The hyperfine ground state of a copper complex with 18 nuclei

A spin 1/2, S₁, has H = Σ A S₁·I (model values, MHz) with 1 × ⁶³Cu (I = 3/2, A = 50), 2 × ³¹P (I = 1/2, A = 24), 1 × ³¹P (I = 1/2, A = 10), 4 × ³⁵Cl (I = 3/2, A = 8), 2 × ³¹P (I = 1/2, A = 4) and 8 × ¹⁴N (I = 1, A = −2). Bound the lowest energy E₀.

Bounds are rounded outwards (lower ones down, upper ones up), term by term in the sums for δ. Errors come from the printed bounds.

E₀ is at least the sum of the minima of H's parts, and for spins a ≤ b a dot product lies between −a(b+1) and ab. Nucleus by nucleus, E₀ ≥ −50×(1/2)×(3/2 + 1) − 2×24×(1/2)×(1/2 + 1) − 10×(1/2)×(1/2 + 1) − 4×8×(1/2)×(3/2 + 1) − 2×4×(1/2)×(1/2 + 1) − 8×2×(1/2)×1 = −160.

Call the groups' total spins S₂ to S₇. A star of bonds has no sign problem, so by Perron–Frobenius the ground state has each at its largest size, K = 3/2 for S₂, 2×1/2 = 1 for S₃, 1/2 for S₄, 4×3/2 = 6 for S₅, 2×1/2 = 1 for S₆ and 8×1 = 8 for S₇. Lieb–Mattis gives its total spin, S = |3/2 + 1 + 1/2 + 6 + 1 − 8 − 1/2| = 3/2. The collinear state gives E₀ ≤ −(1/2)×(50×3/2 + 24×1 + 10×1/2 + 8×6 + 4×1 + 2×8) = −86, and group by group E₀ ≥ −50×(1/2)×(3/2 + 1) − 24×(1/2)×(1 + 1) − 10×(1/2)×(1/2 + 1) − 8×(1/2)×(6 + 1) − 4×(1/2)×(1 + 1) − 2×(1/2)×8 = −134.

Slice the couplings into nested layers, each with one coupling to a sum of spins S(…):
  26 S₁·S₂ ≥ −26×(1/2)×(3/2 + 1) = −32.5
  14 S₁·S(2,3) ≥ −14×(1/2)×(5/2 + 1) = −24.5
  2 S₁·S(2,3,4) ≥ −2×(1/2)×(3 + 1) = −4
  4 S₁·S(2,3,4,5) ≥ −4×(1/2)×(9 + 1) = −20
  4 S₁·S(2…6) ≥ −4×(1/2)×(10 + 1) = −22
  −2 S₁·S₇ ≥ −2×(1/2)×8 = −8
So E₀ ≥ −111.

The negative couplings give at least −8, and the positive ones can be treated better. For spin 1/2 and A > 0 the ground state has every group up and the central spin down, mixed with single flip-flops. Its energy is −ΣAK/2 − δ, where the secular equation reads δ = Σ A²K/(2ΣAK + 2δ − A). Here 2ΣAK = 312 and A²K = 50²×3/2 = 3750, 24²×1 = 576, 10²×1/2 = 50, 8²×6 = 384, 4²×1 = 16. The right side falls with δ, so upper and lower bounds alternate, starting from half the largest A:
  δ ≤ 25 gives δ ≥ 3750/312 + 576/338 + 50/352 + 384/354 + 16/358 ≥ 12.01 + 1.7 + 0.14 + 1.08 + 0.04 = 14.97
  δ ≥ 14.97 gives δ ≤ 3750/291.94 + 576/317.94 + 50/331.94 + 384/333.94 + 16/337.94 ≤ 12.85 + 1.82 + 0.16 + 1.15 + 0.05 = 16.03
  δ ≤ 16.03 gives δ ≥ 3750/294.06 + 576/320.06 + 50/334.06 + 384/336.06 + 16/340.06 ≥ 12.752 + 1.799 + 0.149 + 1.142 + 0.047 = 15.889
  δ ≥ 15.889 gives δ ≤ 3750/293.778 + 576/319.778 + 50/333.778 + 384/335.778 + 16/339.778 ≤ 12.765 + 1.802 + 0.15 + 1.144 + 0.048 = 15.909
So E₀ ≥ −8 − (312/4 + 15.909) = −101.909.

From above, couple spins of sizes a and b to c (a ⊗ b → c), step by step. In a coupled state Sᵢ acts as gᵢS(X) (projection theorem), with g = 1 at first. Joining X to Y adds the energy G times the product S(X)·S(Y), where G = Σ A gᵢgⱼ over the bonds between them:
  Align S(2,3) to 5/2: g = 2/5 for spin 1 and 3/5 for spin 3/2.
  Align S(4,5) to 13/2: g = 1/13 for spin 1/2 and 12/13 for spin 6.
  S₆ with S₇, 1 ⊗ 8 → 7: product (56 − 2 − 72)/2 = −9, G = 0, energy 0; g scales by (2 − 9)/56 = −1/8 and 9/8.
  S₁ with S(6,7), 1/2 ⊗ 7 → 15/2: product (63.75 − 0.75 − 56)/2 = 3.5, G = 4×(−1/8) − 2×(9/8) = −2.75, energy −9.625; g scales by (0.75 + 3.5)/63.75 = 1/15 and 14/15.
  S(1,6,7) with S(2,3), 15/2 ⊗ 5/2 → 5: product (30 − 63.75 − 8.75)/2 = −21.25, G = 50×(1/15)×(3/5) + 24×(1/15)×(2/5) = 2.64, energy −56.1; g scales by (63.75 − 21.25)/30 = 17/12 and −5/12.
  S(1,2,3,6,7) with S(4,5), 5 ⊗ 13/2 → 3/2: product (3.75 − 30 − 48.75)/2 = −37.5, G = 10×(1/13)×(17/180) + 8×(17/180)×(12/13) = 901/1170, energy −4505/156.
So E₀ ≤ −9.625 − 56.1 − 4505/156 < −94.603, with S = 3/2.

Diagonalizing 1803 states certifies −101.138 ≤ E₀ ≤ −101.137 MHz. Measured from the upper end, and relative to the 15.137 that it gains below the collinear state, the errors are 389% for nuclei, 217% for groups, 65% for layers, 5.1% for δ and 43% for the coupled state. At total Sᶻ = 3/2, ⟨Sᶻ⟩ ≈ −0.270 for S₁, 0.924 for S₂, 0.642 for S₃, 0.329 for S₄, 3.982 for S₅, 0.687 for S₆ and −4.795 for S₇, which add up to it apart from rounding.